Building the Kantorovich potential of three electrons on 8 sites of a triangular lattice

A finite lattice model has three electrons, at most one per site. Along two unit vectors at 60°, the sites are A (2,0), B (1,1), C (0,2), D (1,2), E (2,2), F (0,3), G (1,3), H (2,3):

    A
   B
  C D E
   F G H

The softened Coulomb pair energy 500/√(r² + 9) is rounded to w = 158, 144, 139, 125, 118 at squared distances r² = 1, 3, 4, 7, 9. The mean occupations are ρ = A 0.5, B 0.4, C 0.3, D 0.3, E 0.7, F 0.3, G 0.3, H 0.2. A plan is a mixture of configurations (lists of occupied sites) with these means, and V is the least mean repulsion of any plan. No quantum state with these occupations has less.

The pair energies are
    B   C   D   E   F   G   H
A 158 139 144 139 125 125 118
B     158 158 144 144 139 125
C         158 139 158 144 125
D             158 158 158 144
E                 144 158 158
F                     158 139
G                         158

Given any potential u on the sites, call a configuration's repulsion minus its sum of u its net energy. If c is the lowest of the 56 net energies, averaging gives V ≥ c + Σ u_i ρ_i. Start from u = 0. The lowest configurations are ACH, AFH, so V ≥ c = 139 + 118 + 125 = 382.

If every lowest configuration has at most k electrons in a set S, but ρ(S) > k, raising u on S by δ gains δ(ρ(S) − k), until a fuller configuration ties. Each step scans many sets for an S with a large gain. It lists the configurations that are lowest, then one that ties with them soonest and its present net energy. A site written twice counts double, and is raised by 2δ.
1. S = BCDEFG has ρ = 2.3 but gets 1 from ACH, AFH. BEF has 3 there, at 432, so δ = 50/2 = 25. Now u = (0, 25, 25, 25, 25, 25, 25, 0), c = 357, V ≥ 414.5.
2. S = D has ρ = 0.3 but gets none from ACH, AFH, BEF. ADF has 1 there, at 427 − 25 − 25 = 377, so δ = 20. Now u = (0, 25, 25, 45, 25, 25, 25, 0), c = 357, V ≥ 420.5.
3. S = EGH has ρ = 1.2 but gets at most 1 from ACH, ADF, ADG, AFH, BDH, BEF, CDH. BEG has 2 there, at 441 − 25 − 25 − 25 = 366, so δ = 9. Now u = (0, 25, 25, 45, 34, 25, 34, 9), c = 348, V ≥ 422.3.
4. S = ABCDE has ρ = 2.2 but gets at most 2 from ACH, ADG, AFH, BDH, BEF, BEG, CDH, CEG. CDE has 3 there, at 455 − 25 − 45 − 34 = 351, so δ = 3. Now u = (3, 28, 28, 48, 37, 25, 34, 9), c = 342, V ≥ 422.9.
5. S = AE has ρ = 1.2 but gets at most 1 from ACH, ADG, BDH, BEF, BEG, CDE, CDH, CEG. AEF has 2 there, at 408 − 3 − 37 − 25 = 343, so δ = 1. Now u = (4, 28, 28, 48, 38, 25, 34, 9), c = 341, V ≥ 423.1.
6. S = ABDEH has ρ = 2.1 but gets at most 2 from ACH, ADG, AEF, BEF, BEG, CDE, CEG. BDH has 3 there, at 427 − 28 − 48 − 9 = 342, so δ = 1. Now u = (5, 29, 28, 49, 39, 25, 34, 10), c = 339, V ≥ 423.2.
7. S = AABBCDE has ρ = 3.1 but gets 3 from ACH, ADG, AEF, BDH, BEF, BEG, CDE. BDE has 4 there, at 460 − 29 − 49 − 39 = 343, so δ = 4. Now u = (13, 37, 32, 53, 43, 25, 34, 10), c = 327, V ≥ 423.6.

The lowest configurations can now be mixed into ρ, and such a plan attains the bound:
probability | configuration | repulsion | sum of u
0.2 | ACH | 139 + 118 + 125 = 382 | 55
0.2 | AEF | 139 + 125 + 144 = 408 | 81
0.2 | BEG | 144 + 139 + 158 = 441 | 114
0.1 | ADG | 144 + 125 + 158 = 427 | 100
0.1 | BDE | 158 + 144 + 158 = 460 | 133
0.1 | BEF | 144 + 144 + 144 = 432 | 105
0.1 | CDE | 158 + 139 + 158 = 455 | 128
Hence V = 0.2·382 + 0.2·408 + 0.2·441 + 0.1·427 + 0.1·460 + 0.1·432 + 0.1·455 = 423.6, which is 136.53 below the mean field, Σ_{i<j} w_ij ρ_i ρ_j = 560.13. Relative to that 136.53, the gap was 30% initially, 2.3% after step 2, 0.51% after step 4 and 0.29% after step 6.

A state with this density exceeds V by its mean net energy above c. The next configurations are ACE (2 above), ACG (2 above), BCE (2 above), BCH (2 above), ADH (3 above) and BDG (4 above). So any state with this density, quantum or classical, whose repulsion is at most 423.8 has at least 90% of its probability on the eight lowest ones.